H₄³⁺ as an irregular cluster: a lower bound from the local energy, built term by term

An electron moves around these fixed nuclei, with positions (x, y, z) in bohr:
  1: charge 1 at (0.3, −0.3, −0.5)
  2: charge 1 at (−0.4, 0.9, 0)
  3: charge 1 at (1.3, −0.1, 0.3)
  4: charge 1 at (−1.2, −0.5, 0.2)
E is the ground-state energy. In atomic units, without the constant repulsion between the nuclei, H = −∇²/2 + V, where V is the sum over the nuclei of −(charge)/(distance from the nucleus). Write Δ for ∇².
A variational calculation with many Gaussians gives E ≈ −2.6132 (computed). The task is to prove a lower bound without a basis set.

Terms that are alike share a coefficient, and are written as sums:
  Σ is over all the nuclei
  Σ_A is over nucleus 1
  Σ_B is over nucleus 2
  Σ_C is over nucleus 3
  Σ_D is over nucleus 4
  Σ_K is over the pair (1, 3), 1.3 apart
  Σ_L is over the pair (1, 2), 1.5 apart
  Σ_M is over the pair (2, 4), 1.6 apart
  Σ_N is over the pair (1, 4), 1.7 apart
  Σ_O is over the pair (2, 3), 2.0 apart
  Σ_T is over the triple (1, 2, 3)
  Σ_U is over the triple (1, 2, 4)
Inside a sum, a, b and d are the electron's distances from the first, second and third nucleus. So |∇a| = 1 and Δa = 2/a, and c = ∇a·∇b is the cosine of the angle between the directions to the two nuclei. Also r² = x² + y² + z².

The local energy of φ = exp(−S) is
  W = Hφ/φ = V + ΔS/2 − |∇S|²/2.
For any state ψ, integration by parts gives ⟨ψ|H − W|ψ⟩ = ∫|∇ψ − ψ∇φ/φ|²/2 ≥ 0, so E ≥ inf W (Barta's inequality). Here S must be finite inside the region. It may have cusps, but no kink across a surface, which would add a delta function to W. W is concave in the coefficients of S, so optimizing them is a convex problem with one constraint for each configuration, and only a few constraints are active. Adding a multiple of f to S changes W at the rate Δf/2 − ∇S·∇f. It can raise the best bound by at most its coefficient times the sum of these rates, weighted by the active constraints' Lagrange multipliers. Limits are for ε → 0⁺. Where W diverges, the constraint is that its leading coefficient is not negative, and the rates are those of that coefficient. The rates use the printed coefficients. Multipliers and optimized values are only computed. The multipliers add up to 1, apart from those where W diverges, and negligible ones are left out. “Proved” means that W ≥ the bound was verified for all configurations by interval arithmetic on boxes, with 1/r as a coordinate far away, and with each pole bounded through its coefficient. Proved bounds are rounded down, and the gaps and their percentages come from the bounds and E as printed.

Start with S = α Σ_A(a) + β Σ_B(a) + γ Σ_C(a) + δ Σ_D(a), a product of orbitals on all the nuclei. W's poles at the nuclei must not be negative, so α ≥ 1, β ≥ 1, γ ≥ 1 and δ ≥ 1. But far away all the ∇a are parallel, so |∇S|² tends to at least 16, and the best bound is only −8. S needs each cusp only near its own nucleus.

Each new term comes from a scan of simple ones, with additive constants sized from the variational calculation. Every candidate in turn is added, with all the coefficients roughly optimized, and one is picked by how close its bound comes to the computed E, with a penalty for a long formula. The other candidates shown are sampled afterwards, favouring those that gain, but leaving out any that beat it or nearly tie. Pairs of the candidates shown are tried too, though some may be skipped. A pair is kept only if it looks clearly better than those tried that include the term picked and have no tiny coefficient. The search also tries dropping a term that it added earlier, or changing any additive constant in it. These tries are reported only when they are adopted.

Round 1. About 340 candidates are tried for a term ηf, including these:
  f = ln(Σ(exp(−1.2a))), for which, with m for the sum, ∇m = Σ((−1.2 exp(−1.2a))∇a), Δm = Σ((1.44 − 2.4/a) exp(−1.2a)) and Δf = Δm/m − |∇m|²/m².
  f = 1/(3 + r²), Δf = 8r²/(3 + r²)³ − 6/(3 + r²)².
  f = Σ_L((a − b)³), Δf = Σ_L(−6a²/b + 30a + 6b²/a − 30b − 12ac + 12bc).
  f = Σ_M(ln(a + b)), Δf = Σ_M(2/(a(a + b)) + 2/(b(a + b)) − 2(1 + c)/(a + b)²).
  f = Σ_N(ln(a² + b²)), Δf = Σ_N(12/(a² + b²) − 4a²/(a² + b²)² − 4b²/(a² + b²)² − 8abc/(a² + b²)²).
  f = ln(Σ(exp(−2a))), for which, with m for the sum, ∇m = Σ((−2 exp(−2a))∇a), Δm = Σ((4 − 4/a) exp(−2a)) and Δf = Δm/m − |∇m|²/m².
With all the coefficients optimized again:
  f | best η | bound
  ln(Σ(exp(−1.2a))) | −1.0 | −2.71
  1/(3 + r²) | no gain (meaning under about 1% of what is left to gain)
  Σ_L((a − b)³) | no gain
  Σ_M(ln(a + b)) | 0.28 | −7.07
  Σ_N(ln(a² + b²)) | no gain
  ln(Σ(exp(−2a))) | −0.40 | −2.82
Keep ln(Σ(exp(−1.2a))), so that S = α Σ_A(a) + β Σ_B(a) + γ Σ_C(a) + δ Σ_D(a) + η ln(Σ(exp(−1.2a))).
With η = −1, δ = 0.12, γ = 0.15, β = 0.18 and α = 0.28, E ≥ −2.719 is proved, which leaves a gap of 0.11 to the computed E.
At the optimum, the active constraints are:
  (1) (0, −0.1, 0.4), 0.97 from nucleus 1: multiplier 0.44
  (2) (0.59, −0.6, −0.76), 0.49 from nucleus 1: multiplier 0.36
  (3) (−0.71, 1.13, 0.07), 0.39 from nucleus 2: multiplier 0.2

Round 2. About 300 candidates are tried for a term ζf, including these:
  f = Σ_U(ln(a² + b² + d²)).
  f = Σ_N(ln(a + b)), Δf = Σ_N(2/(a(a + b)) + 2/(b(a + b)) − 2(1 + c)/(a + b)²).
  f = ln(Σ(1/(2 + a))), for which, with m for the sum, ∇m = Σ((−1/(2 + a)²)∇a), Δm = Σ(2/(2 + a)³ − 2/(a(2 + a)²)) and Δf = Δm/m − |∇m|²/m².
  f = Σ_L(1/(a + b)), Δf = Σ_L(−2/(a(a + b)²) − 2/(b(a + b)²) + 4(1 + c)/(a + b)³).
With all the coefficients optimized again:
  f | rates at (1), (2), (3) | weighted sum | best ζ | bound
  Σ_U(ln(a² + b² + d²)) | 1.12, −0.938, −0.830 | −0.011 | no gain
  Σ_N(ln(a + b)) | 0.26, −0.39, −0.54 | −0.13 | −0.11 | −2.705
  ln(Σ(1/(2 + a))) | −0.067, 0.11, 0.080 | 0.026 | 1.2 | −2.688
  Σ_L(1/(a + b)) | 0.066, 0.37, 0.41 | 0.24 | 0.095 | −2.695
Keep ln(Σ(1/(2 + a))), so that S = α Σ_A(a) + β Σ_B(a) + γ Σ_C(a) + δ Σ_D(a) + η ln(Σ(exp(−1.2a))) + ζ ln(Σ(1/(2 + a))).
With ζ = 1.17, η = −1.165, δ = 0.176, γ = 0.2, β = 0.228 and α = 0.317, E ≥ −2.69 is proved, which leaves a gap of 0.077.
At the optimum, the active constraints are:
  (1) (0.76, −0.57, −0.65), 0.55 from nucleus 1: multiplier 0.39
  (2) (0, −0.1, 0.4), 0.97 from nucleus 1: multiplier 0.29
  (3) (−1.12, 0.65, 0.08), 0.77 from nucleus 2: multiplier 0.25
  (4) (−0.5, 0.1, −0.8), 0.94 from nucleus 1: multiplier 0.05
  (5) (−1/ε, −0.2/ε, 0), far away: multiplier 0.02
  (6) (ε − 0.4, 0.9, 0), on nucleus 2: εW → β − 0.855η − 0.19ζ − 1 (to three digits), multiplier 0.21

Round 3. About 290 candidates are tried for a term κf, including these:
  f = Σ_K((a − b)⁴), Δf = Σ_K(8(a − b)³/a − 8(a − b)³/b + 24(1 − c)(a − b)²).
  f = ln(Σ_A(exp(−2a)) + Σ_B(exp(−2a)) + Σ_C(exp(−2a)) + 1.5 Σ_D(exp(−2a))).
  f = Σ_N(a/(3 + b)), Δf = Σ_N(2/(a(3 + b)) − 2a/(b(3 + b)²) − 2c/(3 + b)² + 2a/(3 + b)³).
  f = Σ_K(ln(a² + b²)), Δf = Σ_K(12/(a² + b²) − 4a²/(a² + b²)² − 4b²/(a² + b²)² − 8abc/(a² + b²)²).
  f = Σ_N(1/(1 + ab)), Δf = Σ_N(−2a/(b(1 + ab)²) − 2b/(a(1 + ab)²) − 2c/(1 + ab)² + 2a²/(1 + ab)³ + 2b²/(1 + ab)³ + 4abc/(1 + ab)³).
  f = ln(Σ(exp(−2a))).
  f = xy/(3 + r²), Δf = 8r²xy/(3 + r²)³ − 14xy/(3 + r²)².
With all the coefficients optimized again:
  f | rates at (1), (2), (3), (4), (5), (6) | weighted sum | best κ | bound
  Σ_K((a − b)⁴) | 4.6, 0.89, 0.52, −3.7, 0, 0 | 2.0 | 0.00061 | −2.687
  ln(Σ_A(exp(−2a)) + Σ_B(exp(−2a)) + Σ_C(exp(−2a)) + 1.5 Σ_D(exp(−2a))) | 0.18, 0.61, 0.80, 1.0, 4.6, −1.8 | 0.21 | 0.15 | −2.678
  Σ_N(a/(3 + b)) | 0.055, 0.031, −0.23, 0.019, 0, 0 | −0.026 | −0.20 | −2.685
  Σ_K(ln(a² + b²)) | 0.58, 0.52, −0.97, −0.76, 0, 0 | 0.097 | no gain
  Σ_N(1/(1 + ab)) | 0.42, 0.020, 0.19, 0.16, 0, 0 | 0.23 | 0.0096 | −2.687
  ln(Σ(exp(−2a))) | 0.15, 0.61, 0.72, 0.98, 4.6, −1.8 | 0.18 | 0.068 | −2.683
  xy/(3 + r²) | 0.33, −0.0023, 0.37, 0.047, 0, 0 | 0.22 | 0.018 | −2.685
Keep ln(Σ_A(exp(−2a)) + Σ_B(exp(−2a)) + Σ_C(exp(−2a)) + 1.5 Σ_D(exp(−2a))), so that S = α Σ_A(a) + β Σ_B(a) + γ Σ_C(a) + δ Σ_D(a) + η ln(Σ(exp(−1.2a))) + ζ ln(Σ(1/(2 + a))) + κ ln(Σ_A(exp(−2a)) + Σ_B(exp(−2a)) + Σ_C(exp(−2a)) + 1.5 Σ_D(exp(−2a))).
With κ = 0.15, ζ = 1.2, η = −1.53, δ = 0.14, γ = 0.16, β = 0.1864 and α = 0.29, E ≥ −2.681 is proved, which leaves a gap of 0.068.
At the optimum, the active constraints are:
  (1) (−0.23, −0.03, 0.59), 1.1 from nuclei 2 and 4: multiplier 0.44
  (2) (0.45, −0.86, −0.52), 0.58 from nucleus 1: multiplier 0.33
  (3) (0.57, 0.01, −0.96), 0.62 from nucleus 1: multiplier 0.21
  (4) (−1/ε, −0.2/ε, 0), far away: multiplier 0.02
  (5) (ε − 0.4, 0.9, 0), on nucleus 2: εW → β − 0.855η − 0.19ζ − 1.77κ − 1 (to three digits), multiplier 0.35

Round 4. About 290 candidates are tried for a term νf, including these:
  f = Σ_O(1/(a² + b²)), Δf = Σ_O(−12/(a² + b²)² + 8a²/(a² + b²)³ + 8b²/(a² + b²)³ + 16abc/(a² + b²)³).
  f = Σ_A(√(0.3 + a²)), Δf = Σ_A(3/√(0.3 + a²) − a²/((0.3 + a²)√(0.3 + a²))).
  f = ln(3 + r²), Δf = 6/(3 + r²) − 4r²/(3 + r²)².
  f = Σ_L((a − b)³).
  f = ln(Σ_A(exp(−1.2a)) + 0.5 Σ_B(exp(−1.2a)) + Σ_C(exp(−1.2a)) + Σ_D(exp(−1.2a))).
  f = ln(0.5 Σ_A(exp(−1.2a)) + Σ_B(exp(−1.2a)) + Σ_C(exp(−1.2a)) + Σ_D(exp(−1.2a))).
  f = x/√(3 + r²), Δf = 3r²x/((3 + r²)²√(3 + r²)) − 5x/((3 + r²)√(3 + r²)).
With all the coefficients optimized again:
  f | rates at (1), (2), (3), (4), (5) | weighted sum | best ν | bound
  Σ_O(1/(a² + b²)) | 0.0079, 0.22, 0.20, 0, 0 | 0.12 | 0.030 | −2.674
  Σ_A(√(0.3 + a²)) | −0.064, 0.44, 0.37, −2.3, 0 | 0.15 | 0.037 | −2.672
  ln(3 + r²) | 0.43, −0.21, −0.23, 0, 0 | 0.072 | 0.20 | −2.670
  Σ_L((a − b)³) | 0.577, 7.45, −1.88, 0, −6.54 | 0.029 | no gain
  ln(Σ_A(exp(−1.2a)) + 0.5 Σ_B(exp(−1.2a)) + Σ_C(exp(−1.2a)) + Σ_D(exp(−1.2a))) | 0.17, 0.24, 0.31, 2.8, −0.66 | 0.044 | 0.030 | −2.677
  ln(0.5 Σ_A(exp(−1.2a)) + Σ_B(exp(−1.2a)) + Σ_C(exp(−1.2a)) + Σ_D(exp(−1.2a))) | 0.13, 0.47, 0.53, 2.8, −0.91 | 0.061 | 0.37 | −2.661
  x/√(3 + r²) | 0.15, −0.20, −0.32, 0, 0 | −0.067 | −0.058 | −2.675
Keep ln(0.5 Σ_A(exp(−1.2a)) + Σ_B(exp(−1.2a)) + Σ_C(exp(−1.2a)) + Σ_D(exp(−1.2a))), so that S = α Σ_A(a) + β Σ_B(a) + γ Σ_C(a) + δ Σ_D(a) + η ln(Σ(exp(−1.2a))) + ζ ln(Σ(1/(2 + a))) + κ ln(Σ_A(exp(−2a)) + Σ_B(exp(−2a)) + Σ_C(exp(−2a)) + 1.5 Σ_D(exp(−2a))) + ν ln(0.5 Σ_A(exp(−1.2a)) + Σ_B(exp(−1.2a)) + Σ_C(exp(−1.2a)) + Σ_D(exp(−1.2a))).
With ν = 0.4, κ = 0.16, ζ = 1.1, η = −1.937, δ = 0.16, γ = 0.171, β = 0.201 and α = 0.22, E ≥ −2.664 is proved, which leaves a gap of 0.051.

Round 5. About 280 candidates are tried for a term τf, including these:
  f = x²/(3 + r²)², Δf = 2/(3 + r²)² − 28x²/(3 + r²)³ + 24r²x²/(3 + r²)⁴.
  f = (x³ − 3xy²)/(1 + r²)², Δf = −36x³/(1 + r²)³ + 108xy²/(1 + r²)³ + 24r²x³/(1 + r²)⁴ − 72r²xy²/(1 + r²)⁴.
  f = Σ_A(√(1 + a²)), Δf = Σ_A(3/√(1 + a²) − a²/((1 + a²)√(1 + a²))).
  f = Σ_U(1/(a + b + d)).
  f = x/√(0.3 + r²), Δf = 3r²x/((0.3 + r²)²√(0.3 + r²)) − 5x/((0.3 + r²)√(0.3 + r²)).
  f = Σ_L(a/(3 + b)), Δf = Σ_L(2/(a(3 + b)) − 2a/(b(3 + b)²) − 2c/(3 + b)² + 2a/(3 + b)³).
With all the coefficients optimized again:
  f | best τ | bound
  x²/(3 + r²)² | −0.055 | −2.659
  (x³ − 3xy²)/(1 + r²)² | no gain
  Σ_A(√(1 + a²)) | 0.072 | −2.652
  Σ_U(1/(a + b + d)) | 0.053 | −2.660
  x/√(0.3 + r²) | 0.0082 | −2.660
  Σ_L(a/(3 + b)) | −0.15 | −2.660
Keep Σ_A(√(1 + a²)), so that S = α Σ_A(a) + β Σ_B(a) + γ Σ_C(a) + δ Σ_D(a) + η ln(Σ(exp(−1.2a))) + ζ ln(Σ(1/(2 + a))) + κ ln(Σ_A(exp(−2a)) + Σ_B(exp(−2a)) + Σ_C(exp(−2a)) + 1.5 Σ_D(exp(−2a))) + ν ln(0.5 Σ_A(exp(−1.2a)) + Σ_B(exp(−1.2a)) + Σ_C(exp(−1.2a)) + Σ_D(exp(−1.2a))) + τ Σ_A(√(1 + a²)).
With τ = 0.07, ν = 0.42, κ = 0.15, ζ = 1.1, η = −1.94, δ = 0.166, γ = 0.17, β = 0.201 and α = 0.17, E ≥ −2.653 is proved, which leaves a gap of 0.040.
At the optimum, the active constraints with the largest multipliers, apart from those where W diverges, are:
  (1) (−0.34, −0.15, 0.61), 1.0 from nucleus 4: multiplier 0.37
  (2) (−0.62, 0.79, −0.73), 0.77 from nucleus 2: multiplier 0.38
  (3) (0.68, −0.34, −0.52), 0.38 from nucleus 1: multiplier 0.19
  (4) (−0.7, 1.1, 0), 0.36 from nucleus 2: multiplier 0.04

Round 6. About 280 candidates are tried for a term ξf, including these:
  f = Σ_A(√(3 + a²)), Δf = Σ_A(3/√(3 + a²) − a²/((3 + a²)√(3 + a²))).
  f = Σ_U(ln(a + b + d)).
  f = Σ_T(ln(a² + b² + d²)).
  f = Σ_L(ln(a + b)), Δf = Σ_L(2/(a(a + b)) + 2/(b(a + b)) − 2(1 + c)/(a + b)²).
  f = ln(Σ_A(exp(−2a)) + 0.5 Σ_B(exp(−2a)) + Σ_C(exp(−2a)) + Σ_D(exp(−2a))).
  f = Σ_K(ab/(a + b)), Δf = Σ_K(2a/(b(a + b)) + 2b/(a(a + b)) + 2c/(a + b) − 2a(2 + c)/(a + b)² − 2b(2 + c)/(a + b)² + 4ab(1 + c)/(a + b)³).
With all the coefficients optimized again:
  f | best ξ | bound
  Σ_A(√(3 + a²)) | no gain
  Σ_U(ln(a + b + d)) | −0.056 | −2.646
  Σ_T(ln(a² + b² + d²)) | −0.0094 | −2.650
  Σ_L(ln(a + b)) | −0.045 | −2.644
  ln(Σ_A(exp(−2a)) + 0.5 Σ_B(exp(−2a)) + Σ_C(exp(−2a)) + Σ_D(exp(−2a))) | 0.027 | −2.649
  Σ_K(ab/(a + b)) | no gain
Keep Σ_L(ln(a + b)), so that S = α Σ_A(a) + β Σ_B(a) + γ Σ_C(a) + δ Σ_D(a) + η ln(Σ(exp(−1.2a))) + ζ ln(Σ(1/(2 + a))) + κ ln(Σ_A(exp(−2a)) + Σ_B(exp(−2a)) + Σ_C(exp(−2a)) + 1.5 Σ_D(exp(−2a))) + ν ln(0.5 Σ_A(exp(−1.2a)) + Σ_B(exp(−1.2a)) + Σ_C(exp(−1.2a)) + Σ_D(exp(−1.2a))) + τ Σ_A(√(1 + a²)) + ξ Σ_L(ln(a + b)).
With ξ = −0.045, τ = 0.07, ν = 0.45, κ = 0.15, ζ = 0.9, η = −1.941, δ = 0.16, γ = 0.161, β = 0.218 and α = 0.18, E ≥ −2.646 is proved, which leaves a gap of 0.033.

In all, S = 0.18 Σ_A(a) + 0.218 Σ_B(a) + 0.161 Σ_C(a) + 0.16 Σ_D(a) − 1.941 ln(Σ(exp(−1.2a))) + 0.9 ln(Σ(1/(2 + a))) + 0.15 ln(Σ_A(exp(−2a)) + Σ_B(exp(−2a)) + Σ_C(exp(−2a)) + 1.5 Σ_D(exp(−2a))) + 0.45 ln(0.5 Σ_A(exp(−1.2a)) + Σ_B(exp(−1.2a)) + Σ_C(exp(−1.2a)) + Σ_D(exp(−1.2a))) + 0.07 Σ_A(√(1 + a²)) − 0.045 Σ_L(ln(a + b))
gives E ≥ −2.646. The gap is 1.3% of the binding energy, −E.